Spectral gap of a quantum graph with ten vertices and 17 wires

The wires are AB, AC, AD, BC, CE, DI, EH, FI of length 1; AH, BH, BJ, DF, DG, EJ, FG, GH, IJ of length 2. The Hamiltonian is −d²/dx², with ψ continuous and outgoing slopes that add up to zero at each vertex, so λ₁ = 0. Bound the gap λ₂. Which wire's length matters most?

Bounds are rounded outwards (lower ones down, upper ones up). Percentages and ratios come from the printed bounds.

No single cut disconnects the graph, so rearrangement compares it with a ring of the same length 26: λ₂ ≥ π²/169 ≥ 0.0584.

From above, take ψ linear on each wire, with A = −3, B = −6, C = −6, D = 5, E = −6, F = 9, G = 7, H = −4, I = 6, J = −4.

wire | ℓ | ∫ψ′² | ∫ψ | ∫ψ²
AB | 1 | 9 | −9/2 | 21
AC | 1 | 9 | −9/2 | 21
AD | 1 | 64 | 1 | 19/3
AH | 2 | 1/2 | −7 | 74/3
BC | 1 | 0 | −6 | 36
BH | 2 | 2 | −10 | 152/3
BJ | 2 | 2 | −10 | 152/3
CE | 1 | 0 | −6 | 36
DF | 2 | 8 | 14 | 302/3
DG | 2 | 2 | 12 | 218/3
DI | 1 | 1 | 11/2 | 91/3
EH | 1 | 4 | −5 | 76/3
EJ | 2 | 2 | −10 | 152/3
FG | 2 | 2 | 16 | 386/3
FI | 1 | 9 | 15/2 | 57
GH | 2 | 121/2 | 3 | 74/3
IJ | 2 | 50 | 2 | 56/3
all | 26 | 225 | −2 | 755

With its mean removed, λ₂ ≤ 225/(755 − (−2)²/26) = 975/3271 ≤ 0.2981.

On all such functions, ∫ψ′² − 0.27∫ψ² has the diagonal (3.05, 2.46, 2.73, 2.46, 2.14, 1.55, 0.96, 1.87, 2.14, 0.96) and the off-diagonals −1.045 for ℓ = 1 and −0.59 for ℓ = 2. Of its pivots 3.05, 2.10, 1.44, 1.79, 1.27, 1.34, 0.272, −7.26, 0.695, 0.692, one is negative, so these functions' gap exceeds 0.27. The rest of a general ψ vanishes at the vertices, adds its energy without a cross term, and costs at least π²/4. By Cauchy–Schwarz, 1/λ₂ ≤ 1/0.27 + 4/π², so λ₂ ≥ 0.2433. Dividing the wires into equal elements, the same two arguments give:

length | nodes | lower | upper | width/upper | time
1 | 19 | 0.2753 | 0.2833 | 2.8% | 2 ms
1/2 | 45 | 0.2764 | 0.2785 | 0.75% | 3 ms
1/4 | 97 | 0.27674 | 0.27724 | 0.18% | 6 ms
1/8 | 201 | 0.27681 | 0.27694 | 0.047% | 20 ms

On a wire of length ℓ, a solution of energy k² is fixed by its end values, which allows an exact count. The number of levels below k² is Σ⌊kℓ/π⌋ plus the number of negative Gaussian pivots of the vertex matrix with diagonal Σ cot kℓ and off-diagonals −1/sin kℓ.

Here every kℓ is below π, so only the pivots count.

k | pivots, A to J | count
0.52615 | 5.74, 3.89, 2.63, 3.25, 2.26, 2.41, 0.196, −42.4, 0.681, 0.00026 | 1
0.52616 | 5.74, 3.89, 2.63, 3.25, 2.26, 2.41, 0.196, −42.5, 0.680, −0.00087 | 2

The count alone gives 0.276833 ≤ λ₂ ≤ 0.276845, and its lower bound is 4.7 times the first one.

Shortening a wire cannot lower λ₂. Here each in turn loses a length of 1/2.

wire | trial ψ at its vertices | new λ₂ ≥ | new λ₂ ≤ | change of midpoint
GH | 7, −4 | 0.29909 | 0.29910 | +8.0%
IJ | 6, −4 | 0.29445 | 0.29446 | +6.4%
AD | −3, 5 | 0.32954 | 0.32955 | +19%
DF | 5, 9 | 0.29011 | 0.29012 | +4.8%
AB | −3, −6 | 0.28609 | 0.28610 | +3.3%
AC | −3, −6 | 0.28545 | 0.28546 | +3.1%
FI | 9, 6 | 0.29314 | 0.29315 | +5.9%
BH | −6, −4 | 0.28239 | 0.28240 | +2.0%
BJ | −6, −4 | 0.28231 | 0.28232 | +2.0%
DG | 5, 7 | 0.28468 | 0.28469 | +2.8%
EH | −6, −4 | 0.28344 | 0.28345 | +2.4%
EJ | −6, −4 | 0.28259 | 0.28260 | +2.1%
FG | 9, 7 | 0.29109 | 0.29110 | +5.1%
AH | −3, −4 | 0.27958 | 0.27959 | +0.99%
DI | 5, 6 | 0.28235 | 0.28236 | +2.0%
BC | −6, −6 | 0.28241 | 0.28242 | +2.0%
CE | −6, −6 | 0.28264 | 0.28265 | +2.1%

Among these, the largest rise is 19%, for AD.